A sum of squares for two coupled anharmonic coordinates

(a) A particle in two dimensions has H = −∇² + V with V = 4x⁴ + 4x³y + y⁴/2 (ħ²/2m = 1). E₀ is its lowest energy. Enclose E₀ between a sum of squares and a Gaussian.
(b) As in (a), with V = 4x⁴ + 4x³y + 9y⁴.

Bounds are rounded outwards (lower ones down, upper ones up). Gaps and percentages come from the rounded numbers as printed.

(a) For any real vector field W, H = ΣAᵢ†Aᵢ + U with Aᵢ = ∂ᵢ + Wᵢ and U = V + div W − |W|². So E₀ ≥ min U.

W = (x/2, y/2) has div W = 1 and |W|² = x²/4 + y²/4, so
  U = 4x⁴ + 4x³y + y⁴/2 − x²/4 − y²/4 + 1
    = 4(x² + xy/2 − 3y²/16 − 1/32)² + (23/64)(24xy/23 + y² − 19/46)² + (5/46)(xy + 2)² + 1/2
and E₀ ≥ 1/2 = 0.5.

W = (x + y/3, x/3 + 2y/3) has div W = 5/3 and |W|² = 10x²/9 + 10xy/9 + 5y²/9, so
  U = 4x⁴ + 4x³y + y⁴/2 − 10x²/9 − 10xy/9 − 5y²/9 + 5/3
    = 4(x² + xy/2 − y²/6 − 5/36)² + (7/18)(6xy/7 + y² − 20/21)² + (1/21)(xy + 5/6)² + 65/54
and E₀ ≥ 65/54 > 1.20.

Upper bound. Let ψ² be Gaussian with covariance C = [[α, κ], [κ, β]] and mean 0, so that its kinetic energy is tr C⁻¹/4. Here ⟨V⟩ = 12α² + 12ακ + 3β²/2. With α = 1/4, β = 1/2 and κ = −1/8, E₀ ≤ (8/7 + 4/7) + (3/4 − 3/8 + 3/8) = 69/28 < 2.47.

So 1.20 ≤ E₀ ≤ 2.47, a gap of 53% of the zero-point energy. Numerically (uncertified) E₀ ≈ 2.374. On the same scale the lower bounds 0.50 and 1.20 miss it by 79% and 49%, and the upper by 4.0%.

(b) W = (3x/2, 3y/2) has div W = 3 and |W|² = 9x²/4 + 9y²/4, so
  U = 4x⁴ + 4x³y + 9y⁴ − 9x²/4 − 9y²/4 + 3
    = 4(x² + xy/2 − 3y²/8 − 9/32)² + (135/16)(4xy/45 + y² − 11/60)² + (29/15)(xy + 21/58)² + 249/116
and E₀ ≥ 249/116 > 2.14.

W = (4x/3 + y/6, x/6 + 2y) has div W = 10/3 and |W|² = 65x²/36 + 10xy/9 + 145y²/36, so
  U = 4x⁴ + 4x³y + 9y⁴ − 65x²/36 − 10xy/9 − 145y²/36 + 10/3
    = 4(x² + xy/2 − y²/6 − 77/288)² + (80/9)(3xy/80 + y² − 947/3840)² + (77/240)(xy + 101/528)² + x²/3 + 23713/9504
and E₀ ≥ 23713/9504 > 2.49.

Upper bound. Here ⟨V⟩ = 12α² + 12ακ + 27β². With α = 1/4, β = 1/6 and κ = −1/40, E₀ ≤ (200/197 + 300/197) + (3/4 − 3/40 + 3/4) = 31229/7880 < 3.97.

So 2.49 ≤ E₀ ≤ 3.97, a gap of 38% of the zero-point energy. Numerically (uncertified) E₀ ≈ 3.859. On the same scale the lower bounds 2.14 and 2.49 miss it by 45% and 35%, and the upper by 2.9%.